Josephson array at offset charge 1/2 on the dimerized chain: moment bootstrap

On the infinite dimerized chain (odd and even bonds alternate), each site has a phase θ and an integer charge n = −i∂/∂θ. A site has 1 odd bond and 1 even bond. With ν = n − 1/2 and θ_ij = θ_i − θ_j,
H = ½ Σ ν_i² + (1/3) Σ_⟨ij⟩ ν_i ν_j − (1/8) Σ_odd cos θ_ij − ¼ Σ_even cos θ_ij.
Bound the ground-state energy per site, e.

Bounds and proved ranges are rounded outwards (lower ends down, upper ends up). Gaps come from the rounded bounds.

A first lower bound is an uncertainty relation. Let C + iS = (1/8) exp i(θ − θ_odd) + ¼ exp i(θ − θ_even) around a site, so that C² + S² ≤ 9/64. For A = ν − i(5/3)S, A†A ≥ 0 reads ν² ≥ (5/3)C − (25/9)S². Using 2ν_i ν_j ≥ −ν_i² − ν_j², a site's energy is at least (1/6)ν² − ½C ≥ (25/54)C² − (2/9)C − 25/384, so e ≥ −0.092. Using instead ν² ≥ 1/4 and C ≤ 3/8 gives −7/48.

Trial states give the upper bounds 0.0417 from a mean-field product with ⟨n⟩ = 0.00 to 1.00 and |⟨exp iθ⟩| = 0.00; 0.0073 from a product of clusters of 4 sites; 0.0132, 0.0015, 0.0008 and 0.0007 from matrix-product states of bond dimension 2, 4, 8 and 12.

The bootstrap works with the moments of a large periodic lattice's ground state, which stays a ground state when averaged over the space group, complex conjugation, the global phase and (θ, ν) → (−θ, −ν). Let 1 be a neighbour of site 0 across an odd bond and 2 be a neighbour across an even bond, and average over the choices. Products are Weyl-ordered. Then
e = ½⟨ν²⟩ + (1/6)⟨ν₀ν₁⟩ + (1/6)⟨ν₀ν₂⟩ − (1/16)⟨cos(θ₀ − θ₁)⟩ − (1/8)⟨cos(θ₀ − θ₂)⟩.
Minimizing this under constraints that the ground state obeys gives a lower bound. For any operators O, the matrix ⟨O†O′⟩ is positive (positivity), and ⟨[H, O]⟩ = 0 (stationarity). As no O can lower the energy, the matrix G(O, O′) = ½⟨O†[H, O′] + O′†[H, O]⟩ is positive too (stability). For example,
G(ν, ν) = (1/16)⟨cos(θ₀ − θ₁)⟩ + (1/8)⟨cos(θ₀ − θ₂)⟩
G(exp(iθ), exp(iθ)) = 1/2

The first rung is positivity for the operators 1, ν₀, and ν_j and exp ±iθ_0j for the 2 neighbours j of site 0. Later rungs add stationarity and stability, which grow with the moments in use, and these groups of operators (not counting any that the first rung has):
phases (15 operators): exp iθ within seven steps
far (24 operators): ν and exp iθ_ij on bonds with an end within four steps
two-step (6 operators): exp iθ_ik for two-step paths ijk that contain site 0
doubles (18 operators): exp 2iθ_ij on bonds with an end within two steps, and exp ±i(θ_ji + θ_jk) for paths ijk that contain site 0
kicks (38 operators): exp iθ_i times 1, ν_i, ν_j or exp iθ_ij on the same bonds
currents (24 operators): ν_i exp ±iθ_ij there
integers: ⟨O†N(N − 1)O′⟩ is positive for phase factors O, as N = n₀ or n₀ + n_j is a whole number
Each dual certificate is checked in interval arithmetic. Its residual is controlled by a priori bounds from ⟨ν²⟩ ≤ 2.4, which holds because e is at most the energy of n = 0.

Each row keeps the earlier constraints. Where there was a choice, the first column shows the gap that each candidate would leave, and the best was taken. Gaps to 0.0007 are relative to the best trial state's gain over the state n = 0, which is 5/24 − 0.0007 ≈ 0.2076.
gap if added | added | moments | largest matrix | e ≥ | gap | seconds (other candidates excluded)
– | first rung | 10 | 8 | −0.0570 | 28% | 0.02
phases 28%, far 24%, two-step 25%, doubles 20%, kicks 17%, currents 18%, integers 21%, stationarity 28%, stability 28% | kicks | 113 | 38 | −0.0355 | 17% | 0.03
phases 17%, far 17%, two-step 17%, doubles 17%, currents 17%, integers 11%, stationarity 17%, stability 17% | integers | 178 | 38 | −0.0219 | 11% | 0.06
phases 11%, far 9.0%, two-step 11%, doubles 11%, currents 9.4%, stationarity 10%, stability 11% | far | 298 | 38 | −0.0179 | 9.0% | 0.1
phases 8.9%, two-step 8.8%, doubles 8.8%, currents 7.1%, stationarity 8.6%, stability 8.0% | currents | 359 | 56 | −0.0141 | 7.1% | 0.2
phases 7.1%, two-step 6.8%, doubles 5.8%, stationarity 7.0%, stability 6.0% | doubles | 429 | 74 | −0.0113 | 5.8% | 0.2
phases 5.8%, two-step 5.5%, stationarity 5.6%, stability 4.9% | stability | 1476 | 74 | −0.0095 | 4.9% | 3
phases 4.9%, two-step 4.5%, stationarity 4.7% | two-step | 1687 | 80 | −0.0087 | 4.5% | 4
phases 4.5%, stationarity 4.3% | stationarity | 1687 | 80 | −0.0082 | 4.3% | 4
– | phases | 1825 | 80 | −0.0082 | 4.3% | 5
The last rung has 126 stationarity equations. Its gap is 14% without integers, 6.8% without far, 6.3% without currents, 5.3% without stability, 5.3% without doubles, 5.2% without kicks, 4.7% without two-step, 4.5% without stationarity and still 4.3% without phases.

Some optimal moments of the first and last rungs follow. They are uncertified, and quantities at an optimum use their unrounded values. Extremizing a moment on the last rung, with the energy held below the best trial state's, proves a range for it. A dash marks a first-rung moment that isn't in e, or a range that wasn't calculated.
moment | first rung | last rung | proved range
⟨ν²⟩ | 0.107 | 0.277 | 0.260 to 0.345
⟨cos(θ₀ − θ₁)⟩ | 0.47 | 0.32 | 0.06 to 0.50
⟨cos(θ₀ − θ₂)⟩ | 0.50 | 0.51 | 0.33 to 0.59
⟨ν₀ν₁⟩ | −0.049 | −0.145 | –
⟨cos(2θ₀ − 2θ₁)⟩ | – | 0.006 | –
In all, −0.0082 ≤ e ≤ 0.0007.

With kicks, integers, far, currents and doubles added, at other Josephson couplings:
factor | e ≥ | trial state's e | ⟨ν²⟩
1/4 | 0.0377 | 0.0393 | 0.249 to 0.263
1/2 | 0.0258 | 0.0319 | 0.249 to 0.299
2 | −0.108 | −0.091 | 0.25 to 0.51
4 | −0.343 | −0.325 | 0.34 to 0.75